Thermal magnetization of the spin-½ XY antiferromagnet in a field on the chain at T = 6

The infinite chain has a site at each integer. Bonds join sites that differ by 1. Each site has Pauli matrices X, Y, Z, and H is the sum of XᵢXⱼ + YᵢYⱼ over bonds and −3 Zᵢ over sites. Bound ⟨Z₁⟩, where spin 1 is on the site at 0, in any equilibrium state at temperature T = 6 that has all of H's symmetries.

Bounds are rounded outwards (lower ones down, upper ones up), unless marked "about". Gaps come from the printed numbers.

In equilibrium no local operator a can lower the free energy, which gives the energy–entropy balance ⟨a†[H,a]⟩/T ≥ ⟨a†a⟩ ln(⟨a†a⟩/⟨aa†⟩). The right side is convex, and so at least its tangent (1 + t)⟨a†a⟩ − c⟨aa†⟩ whenever c ≥ eᵗ.

Let spins 2, 3 and 4 be those at positions 1, −1 and 2. Then [H, X₁] = −2iZ₁Y₂ − 2iZ₁Y₃ − 6iY₁ and [H, Z₁] = −2iY₁X₂ − 2iY₁X₃ + 2iX₁Y₂ + 2iX₁Y₃, and so on. Symmetry, with complex conjugation, reduces the averages needed below to m₁ = ⟨Z₁⟩, m₂ = ⟨X₁X₂⟩, m₃ = ⟨Z₁Z₂⟩, m₄ = ⟨Z₁X₂X₃⟩ and m₅ = ⟨X₂X₃⟩. Each inequality is scaled to whole numbers.

For a lower bound:
a = X₂ + iY₂ − X₁ − iY₁ has ⟨a†a⟩ = 4 − 4m₁ − 4m₂, ⟨aa†⟩ = 4 + 4m₁ − 4m₂ and ⟨a†[H,a]⟩ = −24 + 32m₁ + 8m₂ − 8m₃ + 8m₄, and with t = −1/2, c = 5/8 gives −21 + 59m₁ + 5m₂ − 8m₃ + 8m₄ ≥ 0.
a = X₂ + iY₂ + Z₁X₂ + iZ₁Y₂ has ⟨a†a⟩ = 4 − 4m₃, ⟨aa†⟩ = 4 + 8m₁ + 4m₃ and ⟨a†[H,a]⟩ = −24 − 32m₂ + 24m₃, and with t = −1/2, c = 5/8 gives −21 + 30m₁ − 32m₂ + 51m₃ ≥ 0.
a = Z₂ − iX₁Y₂ + iY₁X₂ − Z₁ has ⟨a†a⟩ = 4 − 8m₂ − 4m₃, ⟨aa†⟩ = 4 + 8m₂ − 4m₃ and ⟨a†[H,a]⟩ = 16 − 48m₂ − 16m₃ + 16m₅, and with t = 1, c = 11/4 gives 17 + 90m₂ − 17m₃ + 8m₅ ≥ 0.
a = X₂ + iY₂ + X₁ + iY₁ has ⟨a†a⟩ = 4 − 4m₁ + 4m₂, ⟨aa†⟩ = 4 + 4m₁ + 4m₂ and ⟨a†[H,a]⟩ = −24 + 16m₁ − 40m₂ + 8m₃ − 8m₄, and with t = −1, c = 3/8 gives −15 + 25m₁ − 31m₂ + 8m₃ − 8m₄ ≥ 0.
Added with weights 9, 1, 3, 9, these make −294 + 786m₁ + 4m₂ + 24m₅ ≥ 0. As no m exceeds 1 in size, m₁ ≥ 133/393, about 0.338.

For an upper bound:
a = X₂ − iY₂ − X₁ + iY₁ has ⟨a†a⟩ = 4 + 4m₁ − 4m₂, ⟨aa†⟩ = 4 − 4m₁ − 4m₂ and ⟨a†[H,a]⟩ = 24 + 16m₁ − 40m₂ − 8m₃ − 8m₄, and with t = 1, c = 11/4 gives 21 − 49m₁ − 29m₂ − 4m₃ − 4m₄ ≥ 0.
a = X₂ − iY₂ + X₁ − iY₁ has ⟨a†a⟩ = 4 + 4m₁ + 4m₂, ⟨aa†⟩ = 4 − 4m₁ + 4m₂ and ⟨a†[H,a]⟩ = 24 + 32m₁ + 8m₂ + 8m₃ + 8m₄, and with t = 3/2, c = 9/2 gives 9 − 17m₁ + 7m₂ + m₃ + m₄ ≥ 0.
Added with weights 1, 4, these make 57 − 117m₁ − m₂ ≥ 0. As no m exceeds 1 in size, m₁ ≤ 58/117, about 0.496.

Imposing this for every a on k connected sites, at 12 equally spaced t up to ±1.375, with stationarity and positive density matrices on k + 1 sites, is a semidefinite program. Gaps are relative to a 14-site cluster's uncertified 0.44.
k | shapes of k sites | unknown averages | m₁ ≥ | m₁ ≤ | gap | time
1 | 1 | 3 | 0.164 | 0.539 | 85% | 0.09 s
2 | 1 | 8 | 0.400 | 0.479 | 18% | 0.1 s
3 | 1 | 23 | 0.418 | 0.467 | 11% | 0.7 s
4 | 1 | 71 | 0.426 | 0.459 | 7.5% | 27 s

At k = 3, the range is [−1.000, 1.000] without the balance inequalities, [0.418, 0.782] with only the negative t, [0.308, 0.467] with only the positive t, and [0.412, 0.472] with four t up to ±1.125. Leaving out stationarity changes neither end by as much as 0.001. At other temperatures, with the t spaced to suit, it is [0.122, 0.126] at T = 24, [0.233, 0.250] at T = 12, [0.645, 0.735] at T = 3 and [0.837, 0.921] at T = 3/2.